A one-dimensional cluster A₂B₂C with contact forces

The real line holds two bosons A of mass 5, two bosons B of mass 4 and one particle C of mass 4. H = Σpᵢ²/2mᵢ + Σgᵢⱼδ(xᵢ − xⱼ) over ten pairs (ħ = 1), where g(AA) = −1, g(AB) = −2, g(AC) = −1, g(BB) = 1 and g(BC) = 1. Is A₂B₂C stable, and where is the bottom E of its spectrum?

Decimal bounds are rounded outwards (lower ones down, upper ones up). Percentages come from the printed bounds.

A pair of reduced mass μ has the cusp exp(−κ|x|), with κ = −μg: κ(AA) = 1 × 5/2 = 5/2, κ(AB) = 2 × 20/9 = 40/9, κ(AC) = 1 × 20/9 = 20/9, κ(BB) = −1 × 2 = −2 and κ(BC) = −1 × 2 = −2. So A₂ is bound at −½ × 5/2 × 1 = −5/4, AB is bound at −½ × 40/9 × 2 = −40/9 and AC is bound at −½ × 20/9 × 1 = −10/9.

Hall–Post: the internal kinetic energy is the sum of the pairs' relative ones with weights (mᵢ + mⱼ)/22, and each weight divides that pair's energy. Dropping the BB and BC repulsion leaves E ≥ −(5/4)/(5/11) − 4 × (40/9)/(9/22) − 2 × (10/9)/(9/22) = −1859/36 ≥ −51.6389.

Barta: E is at least the least Hψ/ψ of any positive ψ. The product ψ of the ten cusps cancels every δ, and decays in each gap at the rate a = Σκ of the pairs spanning it. With vᵢ = −∂ᵢ ln ψ/mᵢ, the 16 orderings up to reflection have
ordering | a | v | Hψ/ψ = −Σ½mv² | probability
AABBC | 245/18, 200/9, 28/3, 4/9 | −49/18, −31/18, 29/9, 20/9, 1/9 | −18341/324 | 0.0408
AABCB | 245/18, 200/9, 28/3, 44/9 | −49/18, −31/18, 29/9, 10/9, 11/9 | −16901/324 | 0.0037
AACBB | 245/18, 200/9, 124/9, 44/9 | −49/18, −31/18, 19/9, 20/9, 11/9 | −15461/324 | 0.0025
ABABC | 245/18, 173/18, 28/3, 4/9 | −49/18, 1, 1/18, 20/9, 1/9 | −3287/108 | 0.0944
ABACB | 245/18, 173/18, 28/3, 44/9 | −49/18, 1, 1/18, 10/9, 11/9 | −2807/108 | 0.0086
ABBAC | 245/18, 173/18, 173/18, 4/9 | −49/18, 1, 0, 11/6, 1/9 | −3127/108 | 0.0916
ABBCA | 245/18, 173/18, 173/18, 245/18 | −49/18, 1, 0, −1, 49/18 | −13301/324 | 0.0030
ABCAB | 245/18, 173/18, 173/18, 44/9 | −49/18, 1, 0, 17/18, 11/9 | −8341/324 | 0.0083
ABCBA | 245/18, 173/18, 173/18, 245/18 | −49/18, 1, 0, −1, 49/18 | −13301/324 | 0.0015
ACABB | 245/18, 173/18, 124/9, 44/9 | −49/18, 1, −5/6, 20/9, 11/9 | −11381/324 | 0.0058
ACBAB | 245/18, 173/18, 173/18, 44/9 | −49/18, 1, 0, 17/18, 11/9 | −8341/324 | 0.0083
BAABC | 44/9, 173/18, 28/3, 4/9 | −11/9, −17/18, 1/18, 20/9, 1/9 | −4901/324 | 0.2628
BAACB | 44/9, 173/18, 28/3, 44/9 | −11/9, −17/18, 1/18, 10/9, 11/9 | −3461/324 | 0.0239
BABAC | 44/9, 173/18, 173/18, 4/9 | −11/9, −17/18, 0, 11/6, 1/9 | −4421/324 | 0.2552
BACAB | 44/9, 173/18, 173/18, 44/9 | −11/9, −17/18, 0, 17/18, 11/9 | −1127/108 | 0.0116
BBAAC | 44/9, 124/9, 173/18, 4/9 | −11/9, −20/9, 5/6, 11/6, 1/9 | −829/36 | 0.1780
The least value, in AABBC, proves E ≥ −18341/324 ≥ −56.6081. The probabilities go as 1/Πa, halved for ABCBA and BACAB with no separate mirror image, and averaging with their unrounded values gives E ≤ −21.1216.

The v need not be a gradient. Squaring ∂ᵢ + mᵢvᵢ proves E ≥ −max Σ½mv² whenever the separation speeds of two neighbours, before and after their exchange, add up to at least −2g: 2 for AA, 4 for AB, 2 for AC, −2 for BB and −2 for BC. The optimum rounds to this, with v reversed and negated in mirror images.
ordering | v | Σ½mv²
AABBC | −1.91, −0.91, 2.24, 1.24, 0.05 | 24.3059
AABCB | −1.95, −0.95, 2.25, 1.08, 0.27 | 24.3661
AACBB | −1.96, −0.96, 2.11, 1.28, 0.28 | 24.2458
ABABC | −2.38, −0.2, 0.65, 2.1, 0.24 | 24.23245
ABACB | −2.5, −0.32, 0.48, 1.48, 1.34 | 24.3778
ABBAC | −2.28, 0.39, −0.61, 1.94, 0.67 | 24.3512
ABBCA | −1.88, 1.04, 0.04, −1.26, 2.01 | 24.27785
ABCAB | −2.38, 0.05, −0.15, 0.85, 2.04 | 24.34045
ABCBA | −2.11, 0.7, 0, −0.7, 2.11 | 24.2205
ACABB | −2.32, 0.57, −0.5, 1.97, 0.97 | 24.3744
ACBAB | −2.3, 0.99, −0.81, 0.72, 1.8 | 24.2734
BAABC | −2.42, −0.6, 0.4, 2.36, 0.29 | 24.3202
BAACB | −2.55, −0.73, 0.27, 1.52, 1.59 | 24.1965
BABAC | −2.26, −0.93, 0.03, 2.07, 0.78 | 24.3083
BACAB | −2.32, −0.75, 0, 0.75, 2.32 | 24.3421
BBAAC | −1.36, −2.36, 0.68, 1.68, 0.79 | 24.2986
In BAABC, for instance, BA has 1.82 + 2.18 = 4 with ABABC, AA has 2 × 1 = 2, AB has 1.96 + 2.04 = 4 with BABAC and BC has −2.07 + 0.07 = −2 with BAACB. Hence E ≥ −24.3778.

For an upper bound, let the rate in a gap depend freely on the two groups that it separates: a = 11.7 for A–AB₂C, 7.5 for B–A₂BC, 0.92 for C–A₂B₂, 17.7 for A₂–B₂C, 11.1 for AB–ABC, 11.2 for AC–AB₂, 15.7 for B₂–A₂C and 9.2 for BC–A₂B.
ordering | probability | v | Σ½mv² | contacts Σga
AABBC | 0.0885 | −2.34, −1.2, 2.125, 2.07, 0.23 | 35.00 | −11.7 − 35.4 + 9.2 + 0.92 = −36.98
AABCB | 0.0109 | −2.34, −1.2, 2.125, 0.425, 1.875 | 33.71 | −11.7 − 35.4 + 9.2 + 7.5 = −30.4
AACBB | 0.0064 | −2.34, −1.2, 0.5, 2.05, 1.875 | 33.23 | −11.7 − 17.7 + 15.7 + 7.5 = −6.2
ABABC | 0.1412 | −2.34, 0.15, 0.38, 2.07, 0.23 | 22.77 | −23.4 − 22.2 − 18.4 + 0.92 = −63.08
ABACB | 0.0173 | −2.34, 0.15, 0.38, 0.425, 1.875 | 21.49 | −23.4 − 22.2 − 9.2 + 7.5 = −47.3
ABBAC | 0.1160 | −2.34, 0.15, −0.025, 2.056, 0.23 | 24.41 | −23.4 + 11.1 − 22.4 − 0.92 = −35.62
ABBCA | 0.0091 | −2.34, 0.15, −0.025, −0.125, 2.34 | 27.46 | −23.4 + 11.1 + 11.2 − 11.7 = −12.8
ABCAB | 0.0144 | −2.34, 0.15, 0, 0.72, 1.875 | 22.06 | −23.4 + 11.1 − 11.1 − 15 = −38.4
ABCBA | 0.0046 | −2.34, 0.15, 0, −0.15, 2.34 | 27.47 | −23.4 + 11.1 + 11.1 − 23.4 = −24.6
ACABB | 0.0101 | −2.34, 0.125, −0.9, 2.05, 1.875 | 31.18 | −11.7 − 11.2 − 31.4 + 7.5 = −46.8
ACBAB | 0.0142 | −2.34, 0.125, 0.025, 0.72, 1.875 | 22.05 | −11.7 + 11.2 − 22.2 − 15 = −37.7
BAABC | 0.2203 | −1.875, −0.72, 0.38, 2.07, 0.23 | 17.36 | −15 − 11.1 − 18.4 + 0.92 = −43.58
BAACB | 0.0270 | −1.875, −0.72, 0.38, 0.425, 1.875 | 16.08 | −15 − 11.1 − 9.2 + 7.5 = −27.8
BABAC | 0.1809 | −1.875, −0.72, −0.025, 2.056, 0.23 | 19.00 | −15 − 22.2 − 22.4 − 0.92 = −60.52
BACAB | 0.0112 | −1.875, −0.72, 0, 0.72, 1.875 | 16.65 | −15 − 11.1 − 11.1 − 15 = −52.2
BBAAC | 0.1279 | −1.875, −2.05, 0.9, 2.056, 0.23 | 28.13 | 7.5 − 31.4 − 11.2 − 0.92 = −36.02
The unrounded entries give E ≤ −22.8845, and sums of 3, 8 and 24 such functions, with identical particles told apart and then symmetrized, give −23.0187, −23.2400 and −23.3370 (4.1 s).

Against E ≤ −23.3370, relative gaps are 121% for Hall–Post, 143% for Barta and 4.1% for the unrounded v, whose bound is −24.3019 (60 ms). Dropping the BB repulsion lowers that to −27.520. Dropping the BC repulsion lowers that to −28.048.

The same bound on the fragments gives thresholds of at least −23.5807 for C + A₂B₂, at least −15.1061 for B + A₂BC, at least −13.1069 for BC + A₂B, at least −9.3145 for AB + ABC, at least −8.9162 for AC + AB₂, at least −7.9719 for A + AB₂C, at least −4.6286 for B₂ + A₂C and −5/4 for A₂ + B₂C. The upper bound is not below the value for C + A₂B₂, so stability is left open.